A renormalized lower bound for the spin-½ XY J₁–J₂ chain with a field along z and a Dzyaloshinskii–Moriya term

Each site n ∈ ℤ has a spin Sₙ of length ½ (ħ = 1), and

H = Σₙ [−SˣₙSˣₙ₊₁ − 0.5 (SʸₙSʸₙ₊₁ + Sᶻₙ) − 1.5 SˣₙSˣₙ₊₂ − 0.75 SʸₙSʸₙ₊₂ + SᶻₙSˣₙ₊₁ − SˣₙSᶻₙ₊₁].

Bound the ground-state energy per site, e, by consistent marginals that a matrix-product tensor compresses.

Bounds are rounded outwards (lower ones down, upper ones up). Gaps come from the printed numbers.

Take the matrix-product state with A(↑) = [[5, 1], [−1, 3]] and A(↓) = [[−4, 1], [−1, −2]]. On the entries 11, 12, 22 of a symmetric M, its transfer map M → ΣAMAᵀ is [[41, 2, 2], [−1, 21, 1], [2, −2, 13]], with leading eigenvalue 41.06. Contracting with the left and right fixed points [[0.931, 0.043], [0.043, 0.069]] and [[0.931, −0.043], [−0.043, 0.069]] (shown rounded) gives ⟨SˣₙSˣₙ₊₁⟩ = 0.23652, ⟨SʸₙSʸₙ₊₁⟩ = 0.02654, ⟨SˣₙSˣₙ₊₂⟩ = 0.23525, ⟨SʸₙSʸₙ₊₂⟩ = 0.01616, ⟨Sᶻₙ⟩ = 0.09007 and ⟨SᶻₙSˣₙ₊₁ − SˣₙSᶻₙ₊₁⟩ = 0.00000, so e ≤ −0.6598. Bond dimension χ = 32 gives e ≤ −0.663844. The best product state found has −0.650000, which puts the correlation energy at about 0.013844. Gaps to −0.663844, in brackets below, are fractions of that.

Minimizing the energy over density matrices of a window whose left and right marginals agree gives e ≥ −0.742 on 3 sites (565%), −0.707 on 4 (312%), −0.676 on 5 (88%), −0.6683 on 6 (32%) and −0.6655 on 7 (12%), the last in 3 s.

Beyond six sites, keep only ω = (1⊗W⊗1)ρ(1⊗W⊗1)ᵀ, of side 4χ², where W sends the inner spins to the product of their matrices: ↑↑ → [[24, 8], [−8, 8]], ↑↓ → [[−21, 3], [1, −7]], ↓↑ → [[−21, −1], [−3, −7]], ↓↓ → [[15, −6], [6, 3]], and so on. If R and L multiply in one more spin's matrix on the right and on the left, the next length's ω′ ⪰ 0 has tr_right ω′ = (1⊗R)ω(1⊗R)ᵀ and tr_left ω′ = (L⊗1)ω(L⊗1)ᵀ. The true state meets all these conditions whatever the tensor, so each entry below is a lower bound on e. A column ends when it stalls, closes the gap or grows costly.

sites | side of ρ | the tensor above | a χ = 3 tensor with energy −0.66366 | a χ = 4 tensor with energy −0.663835
8 | 256 | −0.6660 (16%), 0.3 s | −0.6655 (12%), 0.9 s | −0.66483 (7.1%), 4 s
12 | 4096 | −0.6657 (13%), 0.5 s | −0.6652 (9.8%), 2 s | −0.663907 (0.46%), 14 s
16 | 65536 | −0.6657 (13%), 0.6 s | −0.6652 (9.8%), 4 s | −0.663896 (0.38%), 25 s
24 | 2²⁴ | not run | not run | −0.663895 (0.37%), 44 s

Compression leaves a gap of 0.000051 at best in this table, 32 times smaller than the 0.001656 of seven full sites. A random χ = 2 tensor gives −0.6659 (15%) on 12 sites. Altogether −0.663895 ≤ e ≤ −0.663844. The lower bound comes from the table's entry for 24 sites and χ = 4, and the upper from the state with χ = 32, by separate certificates that are not printed.

uncertified mean | optimum on 24 sites, χ = 4 | a trial state of large χ
SˣₙSˣₙ₊₁ | 0.2333 | 0.2334
SʸₙSʸₙ₊₁ | 0.0215 | 0.0214
SˣₙSˣₙ₊₂ | 0.2345 | 0.2345
SʸₙSʸₙ₊₂ | 0.0290 | 0.0287
Sᶻₙ | 0.0917 | 0.0918
SᶻₙSˣₙ₊₁ − SˣₙSᶻₙ₊₁ | −0.0005 | −0.0005